Keeping one direction of a positive remainder for a linear rotor in an axial field

(a) A linear rotor has H = L² + V with V = −cos θ + cos²θ + 2 cos³θ, in units of its rotational constant. E₀ is its lowest energy. Compare V with a solvable potential, then improve that bound by the Cauchy–Schwarz inequality.
(b) As in (a), with V = −4 cos θ + cos²θ + 2 cos³θ.
(c) As in (a), with V = −6 cos θ + cos²θ + 2 cos³θ.

Bounds are rounded outwards (lower ones down, upper ones up). Percentages come from the rounded numbers as printed.

(a) The ground state has no node, so work among functions of θ alone. Here ∇²ψ = ψ″ + ψ′ cot θ, with weight sin θ. With c = cos θ ∈ [−1, 1], V = 2c³ + c² − c.

Without V, H₀ has the levels n(n + 1), with φ = 1 at energy e₀ = 0 and a gap Δ = 2 above it. The remainder P = V + 1/4 is nonnegative,
  V + 1/4 = 2c³ + c² − c + 1/4 = 2(c − 1/4)²(c + 1) + (1/8)(1 − c) ≥ 0
and dropping it gives E₀ ≥ −1/4.

Keep instead P ≥ |Pφ⟩⟨Pφ|/⟨P⟩ and H₀ ≥ e₀ + Δ(1 − |φ⟩⟨φ|). Their sum exceeds e₀ by at least the lower eigenvalue δ of a 2 × 2 matrix on the span of φ and Pφ, with trace Δ + ⟨P²⟩/⟨P⟩ and determinant Δ⟨P⟩. Averaging over the normalized measure, ⟨cⁿ⁺²⟩/⟨cⁿ⟩ = (n + 1)/(n + 3) and odd moments vanish, so ⟨c²⟩ = 1/3, ⟨c⁴⟩ = 1/5 and ⟨c⁶⟩ = 1/7. Then
  ⟨P⟩ = ⟨2c³ + c² − c + 1/4⟩ = 1/3 + 1/4 = 7/12
  ⟨P²⟩ = ⟨4c⁶ + 4c⁵ − 3c⁴ − c³ + 3c²/2 − c/2 + 1/16⟩ = 4/7 − 3/5 + 1/2 + 1/16 = 299/560
  trace = 2 + (299/560)/(7/12) = 2857/980 and determinant = 7/6
so E₀ ≥ −1/4 + δ = −1/4 + 2857/1960 − √((2857/1960)² − 7/6) > 0.228. From above, φ itself gives E₀ ≤ −1/4 + 7/12 = 1/3 < 0.334.

Take ψ = 1 − c/10 − c²/8, so that ψ′ = (c/4 + 1/10) sin θ. With the same moments,
  norm = ⟨c⁴/64 + c³/40 − 6c²/25 − c/5 + 1⟩ = 1/320 − 2/25 + 1 = 1477/1600
  kinetic = ⟨−c⁴/16 − c³/20 + 21c²/400 + c/20 + 1/100⟩ = −1/80 + 7/400 + 1/100 = 3/200
  potential = ⟨c⁷/32 + 21c⁶/320 − 753c⁵/1600 − 133c⁴/200 + 51c³/25 + 6c²/5 − c⟩ = 3/320 − 133/1000 + 2/5 = 2211/8000
and E₀ ≤ (3/200 + 2211/8000)/(1477/1600) = 333/1055 < 0.316.

So 0.228 ≤ E₀ ≤ 0.316, a gap of 19% of the zero-point energy (0.466). Numerically (uncertified) E₀ ≈ 0.3084. On the same scale the lower bounds −0.250 and 0.228 miss it by 120% and 17%, and the upper bounds 0.334 and 0.316 by 5.5% and 1.6%. The projection recovers 86% of what dropping P lost.

(b) With c = cos θ ∈ [−1, 1], V = 2c³ + c² − 4c.

Without V, H₀ has the levels n(n + 1), with φ = 1 at energy e₀ = 0 and a gap Δ = 2 above it. The remainder P = V + 5/3 is nonnegative,
  V + 5/3 = 2c³ + c² − 4c + 5/3 = (c − 2/3)²(2c + 11/3) + 1/27 ≥ 0
and dropping it gives E₀ ≥ −5/3.

Averaging over the normalized measure, ⟨cⁿ⁺²⟩/⟨cⁿ⟩ = (n + 1)/(n + 3) and odd moments vanish, so ⟨c²⟩ = 1/3, ⟨c⁴⟩ = 1/5 and ⟨c⁶⟩ = 1/7. Then
  ⟨P⟩ = ⟨2c³ + c² − 4c + 5/3⟩ = 1/3 + 5/3 = 2
  ⟨P²⟩ = ⟨4c⁶ + 4c⁵ − 15c⁴ − 4c³/3 + 58c²/3 − 40c/3 + 25/9⟩ = 4/7 − 3 + 58/9 + 25/9 = 428/63
  trace = 2 + (428/63)/2 = 340/63 and determinant = 4
so E₀ ≥ −5/3 + δ = −5/3 + 170/63 − √((170/63)² − 4) = 65/63 − 4√814/63 > −0.78. From above, φ itself gives E₀ ≤ −5/3 + 2 = 1/3 < 0.34.

Take ψ = 1 + c + c²/2, so that ψ′ = (−c − 1) sin θ. With the same moments,
  norm = ⟨c⁴/4 + c³ + 2c² + 2c + 1⟩ = 1/20 + 2/3 + 1 = 103/60
  kinetic = ⟨−c⁴ − 2c³ + 2c + 1⟩ = −1/5 + 1 = 4/5
  potential = ⟨c⁷/2 + 9c⁶/4 + 4c⁵ + 2c⁴ − 4c³ − 7c² − 4c⟩ = 9/28 + 2/5 − 7/3 = −677/420
and E₀ ≤ (4/5 − 677/420)/(103/60) = −341/721 < −0.47.

So −0.78 ≤ E₀ ≤ −0.47, a gap of 28% of the zero-point energy (1.10). Numerically (uncertified) E₀ ≈ −0.530. On the same scale the lower bounds −1.67 and −0.78 miss it by 104% and 23%, and the upper bounds 0.34 and −0.47 by 79% and 5.5%. The projection recovers 78% of what dropping P lost. Temple's inequality can't use this φ and this gap, because ⟨P⟩ ≥ Δ.

(c) With c = cos θ ∈ [−1, 1], V = 2c³ + c² − 6c.

Without V, H₀ has the levels n(n + 1), with φ = 1 at energy e₀ = 0 and a gap Δ = 2 above it. The remainder P = V + 13/4 is nonnegative,
  V + 13/4 = 2c³ + c² − 6c + 13/4 = (c − 5/6)²(2c + 13/3) + (13/54 − c/6) ≥ 0
and dropping it gives E₀ ≥ −13/4.

Averaging over the normalized measure, ⟨cⁿ⁺²⟩/⟨cⁿ⟩ = (n + 1)/(n + 3) and odd moments vanish, so ⟨c²⟩ = 1/3, ⟨c⁴⟩ = 1/5 and ⟨c⁶⟩ = 1/7. Then
  ⟨P⟩ = ⟨2c³ + c² − 6c + 13/4⟩ = 1/3 + 13/4 = 43/12
  ⟨P²⟩ = ⟨4c⁶ + 4c⁵ − 23c⁴ + c³ + 85c²/2 − 39c + 169/16⟩ = 4/7 − 23/5 + 85/6 + 169/16 = 34777/1680
  trace = 2 + (34777/1680)/(43/12) = 46817/6020 and determinant = 43/6
so E₀ ≥ −13/4 + δ = −13/4 + 46817/12040 − √((46817/12040)² − 43/6) > −2.182. From above, φ itself gives E₀ ≤ −13/4 + 43/12 = 1/3 < 0.334.

Take ψ = 1 + 2c + c², so that ψ′ = (−2c − 2) sin θ. With the same moments,
  norm = ⟨c⁴ + 4c³ + 6c² + 4c + 1⟩ = 1/5 + 2 + 1 = 16/5
  kinetic = ⟨−4c⁴ − 8c³ + 8c + 4⟩ = −4/5 + 4 = 16/5
  potential = ⟨2c⁷ + 9c⁶ + 10c⁵ − 10c⁴ − 30c³ − 23c² − 6c⟩ = 9/7 − 2 − 23/3 = −176/21
and E₀ ≤ (16/5 − 176/21)/(16/5) = −34/21 < −1.619.

So −2.182 ≤ E₀ ≤ −1.619, a gap of 38% of the zero-point energy (1.49). Numerically (uncertified) E₀ ≈ −1.6594. On the same scale the lower bounds −3.250 and −2.182 miss it by 107% and 35%, and the upper bounds 0.334 and −1.619 by 134% and 2.7%. The projection recovers 67% of what dropping P lost. Temple's inequality can't use this φ and this gap, because ⟨P⟩ ≥ Δ.